One hole at infinite repulsion on a graph of six sites and eight bonds

Five electrons, at most one to a site, move with the hopping T for each spin, whose one-particle matrix is also called T. For this Hamiltonian H, enclose the lowest eigenvalue E₀, and compare it with the fully polarized states, for
  (a) T = (2c₁†c₂ + 2c₂†c₃ + c₂†c₄ + c₂†c₅ + c₂†c₆ + 2c₄†c₅ + 2c₄†c₆ + 2c₅†c₆ + h.c.)
  (b) T = (c₁†c₂ + c₂†c₃ + c₂†c₄ + c₂†c₅ + c₂†c₆ + c₄†c₅ + c₄†c₆ + 3c₅†c₆ + h.c.)
  (c) T = (c₁†c₂ + c₂†c₃ + c₂†c₄ + c₂†c₅ + c₂†c₆ + c₄†c₅ + c₄†c₆ + c₅†c₆ + h.c.)
  (d) T = (3c₁†c₂ + c₂†c₃ + 2c₂†c₄ + 2c₂†c₅ + 3c₂†c₆ + 3c₄†c₅ + 3c₄†c₆ + 3c₅†c₆ + h.c.)

Bounds are rounded outwards (lower ones down, upper ones up). Percentages come from the rounded numbers as printed.

(a) Split a state by the hole's site. Each hop maps one part unitarily onto another, so by Cauchy–Schwarz the energy is at least that of one particle whose amplitudes are the parts' norms, with every hopping negative (Nagaoka). For a positive vector, the least ratio of image to vector bounds that matrix from below. The negative hoppings map (9, 22, 9, 24, 24, 24) to (−44, −108, −44, −118, −118, −118), so E₀ ≥ −59/12 ≥ −4.9167.

Among polarized electrons the hole moves with −T. Here −T already has only negative hoppings, so a polarized state is a ground state. The amplitudes (3, 7, 3, 8, 8, 8) go to (−14, −36, −14, −39, −39, −39), and ⟨H⟩ = −1272/259 ≤ −4.9111.

Hence −4.9167 ≤ E₀ ≤ −4.9111, a gap of 0.11% of the trial energy's depth below the spectrum's mean (at 0). Numerically (uncertified) E₀ ≈ −4.91324, so the lower bound has 62% of the slack.

(b) The negative hoppings map (3, 13, 3, 12, 19, 19) to (−13, −56, −13, −51, −82, −82), so E₀ ≥ −13/3 ≥ −4.3334.

Here −T already has only negative hoppings, so a polarized state is a ground state. The amplitudes (1, 4, 1, 4, 6, 6) go to (−4, −18, −4, −16, −26, −26), and ⟨H⟩ = −456/106 = −228/53 ≤ −4.3018.

Hence −4.3334 ≤ E₀ ≤ −4.3018, a gap of 0.73% of the trial energy's depth below the spectrum's mean (at 0). Numerically E₀ ≈ −4.3059, so the lower bound has 87% of the slack.

(c) The negative hoppings map (6, 19, 6, 16, 16, 16) to (−19, −60, −19, −51, −51, −51), so E₀ ≥ −51/16 = −3.1875.

Here −T already has only negative hoppings, so a polarized state is a ground state. The amplitudes (2, 6, 2, 5, 5, 5) go to (−6, −19, −6, −16, −16, −16), and ⟨H⟩ = −378/119 = −54/17 ≤ −3.1764.

Hence −3.1875 ≤ E₀ ≤ −3.1764, a gap of 0.35% of the trial energy's depth below the spectrum's mean (at 0). Numerically E₀ ≈ −3.1774, so the lower bound has 91% of the slack.

(d) The negative hoppings map (9, 23, 3, 22, 22, 24) to (−69, −190, −23, −184, −184, −201), so E₀ ≥ −67/8 = −8.375.

Here −T already has only negative hoppings, so a polarized state is a ground state. The amplitudes (3, 8, 1, 8, 8, 9) go to (−24, −69, −8, −67, −67, −72), and ⟨H⟩ = −2352/283 ≤ −8.3109.

Hence −8.375 ≤ E₀ ≤ −8.3109, a gap of 0.77% of the trial energy's depth below the spectrum's mean (at 0). Numerically E₀ ≈ −8.3155, so the lower bound has 93% of the slack.